The curvature of the energy in N for the spin-1/2 XXZ model on a graph of six sites and nine bonds

The bonds ⟨ij⟩ are 1–2, 1–3, 2–4, 2–5, 2–6, 3–4, 3–5, 3–6, 5–6. H = Σ J [Δ SᵢᶻSⱼᶻ − SᵢˣSⱼˣ − SᵢʸSⱼʸ], in the sector whose total Sᶻ is N below its maximum. With E(N) the lowest eigenvalue, is G = E(N + 1) + E(N − 1) − 2E(N) positive?
  (a) N = 3; J = 4; Δ = 0
  (b) N = 3; J = 4 on 1–2, 1–3, 2–4, 3–4 and 8 elsewhere; Δ = 1

Bounds are rounded outwards (lower ones down, upper ones up). Percentages come from the rounded numbers as printed.

(a) Take N = 2. No off-diagonal element is positive, so by Perron–Frobenius some ground state is nonnegative and has every symmetry. Up to the site permutations (1 4), (2 3) and (5 6), the amplitudes (with their weights) are ψ₁ on ↓↓↑↑↑↑ (4), ψ₂ on ↓↑↑↓↑↑ (1), ψ₃ on ↓↑↑↑↓↑ (4), ψ₄ on ↑↓↓↑↑↑ (1), ψ₅ on ↑↓↑↑↓↑ (4), ψ₆ on ↑↑↑↑↓↓ (1). The weight w counts the configurations that share an amplitude. H is symmetric for the squared norm Σ wψ², and ⟨H⟩ = Σ wψ(Hψ)/Σ wψ². On the amplitudes, H acts as
  (Hψ)₁ = −2ψ₂ − 4ψ₃ − 2ψ₄
  (Hψ)₂ = −8ψ₁
  (Hψ)₃ = −4ψ₁ − 2ψ₃ − 4ψ₅
  (Hψ)₄ = −8ψ₁ − 8ψ₅
  (Hψ)₅ = −4ψ₃ − 2ψ₄ − 2ψ₅ − 2ψ₆
  (Hψ)₆ = −8ψ₅
For any positive ψ, the lowest level is a weighted average of the entry-by-entry ratios Hψ/ψ, as the overlap of ψ with that nonnegative ground state shows. So the least ratio is a lower bound (Barta), while ⟨H⟩ is an upper bound. ψ = (13, 11, 15, 24, 17, 14) gives Hψ = (−130, −104, −150, −240, −170, −136), with ratios of about −10, −9.45, −10, −10, −10, −9.71. The least gives E(2) ≥ −10, and ⟨H⟩ = (−6760 − 1144 − 9000 − 5760 − 11560 − 1904)/(676 + 121 + 900 + 576 + 1156 + 196) ≤ −9.9663.

Take N = 3. The amplitudes (with their weights) are ψ₁ on ↓↓↓↑↑↑ (2), ψ₂ on ↓↓↑↓↑↑ (2), ψ₃ on ↓↓↑↑↓↑ (8), ψ₄ on ↓↑↑↓↓↑ (2), ψ₅ on ↓↑↑↑↓↓ (2), ψ₆ on ↑↓↓↑↓↑ (2), ψ₇ on ↑↓↑↑↓↓ (2). Now
  (Hψ)₁ = −4ψ₂ − 8ψ₃
  (Hψ)₂ = −4ψ₁ − 4ψ₄
  (Hψ)₃ = −2ψ₁ − 2ψ₃ − 2ψ₄ − 2ψ₅ − 2ψ₆
  (Hψ)₄ = −4ψ₂ − 8ψ₃ − 2ψ₄
  (Hψ)₅ = −8ψ₃ − 4ψ₇
  (Hψ)₆ = −8ψ₃ − 2ψ₆ − 4ψ₇
  (Hψ)₇ = −4ψ₅ − 4ψ₆
ψ = (30, 24, 29, 36, 30, 36, 24) gives Hψ = (−328, −264, −322, −400, −328, −400, −264), with ratios of about −10.93, −11, −11.10, −11.11, −10.93, −11.11, −11. The least gives E(3) ≥ −100/9 ≥ −11.1112, and ⟨H⟩ = (−19680 − 12672 − 74704 − 28800 − 19680 − 28800 − 12672)/(1800 + 1152 + 6728 + 2592 + 1800 + 2592 + 1152) ≤ −11.0579.

Take N = 4. The amplitudes (with their weights) are ψ₁ on ↓↓↓↓↑↑ (1), ψ₂ on ↓↓↓↑↓↑ (4), ψ₃ on ↓↓↑↓↓↑ (4), ψ₄ on ↓↓↑↑↓↓ (4), ψ₅ on ↓↑↑↓↓↓ (1), ψ₆ on ↑↓↓↑↓↓ (1). Now
  (Hψ)₁ = −8ψ₃
  (Hψ)₂ = −2ψ₂ − 4ψ₃ − 4ψ₄
  (Hψ)₃ = −2ψ₁ − 4ψ₂ − 2ψ₃ − 2ψ₅
  (Hψ)₄ = −4ψ₂ − 2ψ₅ − 2ψ₆
  (Hψ)₅ = −8ψ₃ − 8ψ₄
  (Hψ)₆ = −8ψ₄
ψ = (14, 15, 17, 13, 24, 11) gives Hψ = (−136, −150, −170, −130, −240, −104), with ratios of about −9.71, −10, −10, −10, −10, −9.45. The least gives E(4) ≥ −10, and ⟨H⟩ = (−1904 − 9000 − 11560 − 6760 − 5760 − 1144)/(196 + 900 + 1156 + 676 + 576 + 121) ≤ −9.9663.

Hence G ≥ −10 − 10 − 2·(−11.0579) = 2.1158 and G ≤ −9.9663 − 9.9663 − 2·(−11.1112) = 2.2898, a range of 8.0% of the uncertified numerical value 2.182. So G > 0, and at any chemical potential μ strictly between −1.0579 and 1.0579, E − μN is lower at N = 3 than at 2 or 4.

(b) Take N = 2. Up to the site permutations (1 4), (2 3) and (5 6), the amplitudes (with their weights) are ψ₁ on ↓↓↑↑↑↑ (4), ψ₂ on ↓↑↑↓↑↑ (1), ψ₃ on ↓↑↑↑↓↑ (4), ψ₄ on ↑↓↓↑↑↑ (1), ψ₅ on ↑↓↑↑↓↑ (4), ψ₆ on ↑↑↑↑↓↓ (1). Now
  (Hψ)₁ = 2ψ₁ − 2ψ₂ − 8ψ₃ − 2ψ₄
  (Hψ)₂ = −8ψ₁ + 6ψ₂
  (Hψ)₃ = −8ψ₁ − 6ψ₃ − 4ψ₅
  (Hψ)₄ = −8ψ₁ − 10ψ₄ − 16ψ₅
  (Hψ)₅ = −4ψ₃ − 4ψ₄ − 6ψ₅ − 4ψ₆
  (Hψ)₆ = −16ψ₅ − 2ψ₆
ψ = (8, 3, 11, 40, 20, 18) gives Hψ = (−158, −46, −210, −784, −396, −356), with ratios of about −19.75, −15.33, −19.09, −19.6, −19.8, −19.78. The least gives E(2) ≥ −99/5 = −19.8, and ⟨H⟩ = (−5056 − 138 − 9240 − 31360 − 31680 − 6408)/(256 + 9 + 484 + 1600 + 1600 + 324) ≤ −19.6307.

Take N = 3. The amplitudes (with their weights) are ψ₁ on ↓↓↓↑↑↑ (2), ψ₂ on ↓↓↑↓↑↑ (2), ψ₃ on ↓↓↑↑↓↑ (8), ψ₄ on ↓↑↑↓↓↑ (2), ψ₅ on ↓↑↑↑↓↓ (2), ψ₆ on ↑↓↓↑↓↑ (2), ψ₇ on ↑↓↑↑↓↓ (2). Now
  (Hψ)₁ = −6ψ₁ − 4ψ₂ − 16ψ₃
  (Hψ)₂ = −4ψ₁ + 2ψ₂ − 8ψ₄
  (Hψ)₃ = −4ψ₁ − 6ψ₃ − 2ψ₄ − 4ψ₅ − 2ψ₆
  (Hψ)₄ = −8ψ₂ − 8ψ₃ − 10ψ₄
  (Hψ)₅ = −16ψ₃ − 6ψ₅ − 4ψ₇
  (Hψ)₆ = −8ψ₃ − 10ψ₆ − 8ψ₇
  (Hψ)₇ = −4ψ₅ − 8ψ₆ + 2ψ₇
ψ = (35, 18, 28, 34, 35, 34, 18) gives Hψ = (−730, −376, −584, −708, −730, −708, −376), with ratios of about −20.86, −20.89, −20.86, −20.82, −20.86, −20.82, −20.89. The least gives E(3) ≥ −188/9 ≥ −20.8889, and ⟨H⟩ = (−51100 − 13536 − 130816 − 48144 − 51100 − 48144 − 13536)/(2450 + 648 + 6272 + 2312 + 2450 + 2312 + 648) ≤ −20.8504.

Take N = 4. The amplitudes (with their weights) are ψ₁ on ↓↓↓↓↑↑ (1), ψ₂ on ↓↓↓↑↓↑ (4), ψ₃ on ↓↓↑↓↓↑ (4), ψ₄ on ↓↓↑↑↓↓ (4), ψ₅ on ↓↑↑↓↓↓ (1), ψ₆ on ↑↓↓↑↓↓ (1). Now
  (Hψ)₁ = −2ψ₁ − 16ψ₃
  (Hψ)₂ = −6ψ₂ − 4ψ₃ − 8ψ₄
  (Hψ)₃ = −4ψ₁ − 4ψ₂ − 6ψ₃ − 4ψ₅
  (Hψ)₄ = −8ψ₂ + 2ψ₄ − 2ψ₅ − 2ψ₆
  (Hψ)₅ = −16ψ₃ − 8ψ₄ − 10ψ₅
  (Hψ)₆ = −8ψ₄ + 6ψ₆
ψ = (18, 11, 20, 8, 40, 3) gives Hψ = (−356, −210, −396, −158, −784, −46), with ratios of about −19.78, −19.09, −19.8, −19.75, −19.6, −15.33. The least gives E(4) ≥ −99/5 = −19.8, and ⟨H⟩ = (−6408 − 9240 − 31680 − 5056 − 31360 − 138)/(324 + 484 + 1600 + 256 + 1600 + 9) ≤ −19.6307.

Hence G ≥ −19.8 − 19.8 − 2·(−20.8504) = 2.1008 and G ≤ −19.6307 − 19.6307 − 2·(−20.8889) = 2.5164, a range of 17% of the numerical value 2.429. So G > 0, and at any chemical potential μ strictly between −1.0504 and 1.0504, E − μN is lower at N = 3 than at 2 or 4.